A particle in a polyomino of 14 squares with two partitions

· · · A ·
B C D E F
G H I J K
L M N · ·

A to N are unit squares. Walls of zero thickness stand between H and M and between L and M. Bound the lowest eigenvalue λ of the continuum −∇² in the lettered region, with ψ = 0 on its walls. How much does λ rise when one square is removed?

Bounds, including those on each rise, are rounded outwards (lower ones down, upper ones up). Gaps and rises come from the printed bounds.

Enlarging the region lowers λ, so the enclosing 5×4 box gives λ ≥ π²(1/25 + 1/16) ≥ 1.011. Rounding it into a disc of the same area 14 also lowers it (Faber–Krahn), so λ ≥ 2.4048²π/14 ≥ 1.297. Along a wall-to-wall chord of length ℓ, the kinetic energy is at least π²/ℓ² per unit probability. Summed over the axis-parallel chords through a point, 1/ℓ² is 1/25 + 1/9 = 34/225 in B, D, E, G, I and J; 1/25 + 1/4 = 29/100 in C, F, H and K; 1/9 + 1/4 = 13/36 in N; 1/9 + 1 = 10/9 in A and L; 1/4 + 1 = 5/4 in M. So λ ≥ 34π²/225 ≥ 1.491.

The inscribed 5×2 rectangle BCDEFGHIJK gives λ ≤ 29π²/100 ≤ 2.863. A better trial state mixes the normalized ground states of four rectangles, each extended by zero: u₁ on BCDEFGHIJK (5×2, level 2.863), u₂ on AEJ (1×3, level 10.97), u₃ on BGL (1×3, level 10.97) and u₄ on DIN (1×3, level 10.97). Where they overlap, (∫uᵢuⱼ, ∫∇uᵢ·∇uⱼ) is (0.369, 0.552) for u₁u₂; (0.141, 0.211) for u₁u₃; (0.457, 0.682) for u₁u₄. These are rounded to the safe side, and ψ = 50u₁ + 3u₂ + u₃ + 4u₄ has ∫ψ² ≥ 2833.6 and ∫|∇ψ|² ≤ 7902.22, so λ ≤ 2.789.

Hersch's method gives each shared edge its own number p, and adds p∫ψ² over that edge to the energy on one side and −p∫ψ² on the other, which changes nothing in total. Each square then separates into intervals with these Robin coefficients at their ends (∞ at walls), and λ is at least the lowest square's level. The table gives each interval's two coefficients and its ground state, with rounded constants and coordinates measured within the square, and adds up the exact levels, each rounded down.

square | x ends: ground state | y ends: ground state | level ≥
A | (∞, ∞): sin(πx) | (−2.7, ∞): sinh(2.67(1−y)) | 9.869 − 7.153 = 2.716
B | (∞, −1): x | (0, ∞): cos(πy/2) | 2.467
C | (1, −0.3): sin(0.568x + 0.52) | (−0.2, ∞): sin(1.43(1−y)) | 0.322 + 2.050 = 2.372
D | (0.3, −0.1): cos(0.399x − 0.64) | (−0.1, ∞): sin(1.50(1−y)) | 0.159 + 2.263 = 2.422
E | (0.1, 1.2): cos(0.985x − 0.10) | (0, 2.7): cos(1.16y) | 0.969 + 1.354 = 2.323
F | (−1.2, ∞): sinh(0.790(1−x)) | (0.3, ∞): sin(1.74(1−y)) | −0.625 + 3.032 = 2.407
G | (∞, −0.6): sin(1.05x) | (2.7, 0): cos(1.16(1−y)) | 1.108 + 1.354 = 2.462
H | (0.6, −0.7): cosh(0.733x + 1.2) | (∞, 0.2): sin(1.69y) | −0.538 + 2.851 = 2.313
I | (0.7, 0.5): cos(1.04x − 0.59) | (1.9, 0.1): sin(1.12y + 0.53) | 1.082 + 1.265 = 2.347
J | (−0.5, 0.8): sinh(0.302(1−x) + 0.40) | (∞, 0): sin(πy/2) | −0.091 + 2.467 = 2.376
K | (−0.8, ∞): sin(0.759(1−x)) | (∞, −0.3): sin(1.35y) | 0.576 + 1.829 = 2.405
L | (∞, ∞): sin(πx) | (∞, −2.7): sinh(2.67y) | 9.869 − 7.153 = 2.716
M | (∞, −2.7): sinh(2.67x) | (∞, ∞): sin(πy) | −7.153 + 9.869 = 2.716
N | (2.7, ∞): sin(2.41(1−x)) | (∞, −1.9): sinh(1.80y) | 5.819 − 3.236 = 2.583

Hence λ ≥ 2.313, set by H. Subdividing tightens this. Each row below uses the optimal p on its grid for the lower bound, and Rayleigh–Ritz with piecewise biquadratic functions for the upper one. Graded parts grow as 1:3:5:… from both ends.

parts per side | numbers p | functions | lower | upper | gap/upper | time
1 | 17 | 35 | 2.374 | 2.604 | 8.8% | 7 ms
2 equal | 90 | 181 | 2.432 | 2.572 | 5.4% | 20 ms
4 equal | 404 | 809 | 2.487 | 2.558 | 2.8% | 40 ms
8 equal | 1704 | 3409 | 2.518 | 2.552 | 1.3% | 0.2 s
8 graded | 1704 | 3409 | 2.533 | 2.548 | 0.59% | 0.3 s
16 graded | 6992 | 13985 | 2.5424 | 2.5470 | 0.18% | 0.9 s

The certificate's 2.313 closes 78% of the gap between the chords' 1.491 and the upper bound 2.5470.

Removing a square can only raise λ. The same method encloses the new level, here for seven of the squares, favouring the well-occupied ones, beside the (uncertified) probability that each held before. Rises are measured from [2.5424, 2.5470].

removed | probability | lower | upper | rise
B | 1.6% | 2.682 | 2.692 | 5.3% to 5.9%
C | 9.7% | 3.099 | 3.110 | 21% to 23%
D | 18% | 4.405 | 4.418 | 72% to 74%
E, which cuts off A | 16% | 3.273 | 3.282 | 28% to 30%
I, which cuts off MN | 23% | 4.316 | 4.329 | 69% to 71%
J | 13% | 3.320 | 3.327 | 30% to 31%
K | 2.3% | 2.754 | 2.763 | 8.1% to 8.7%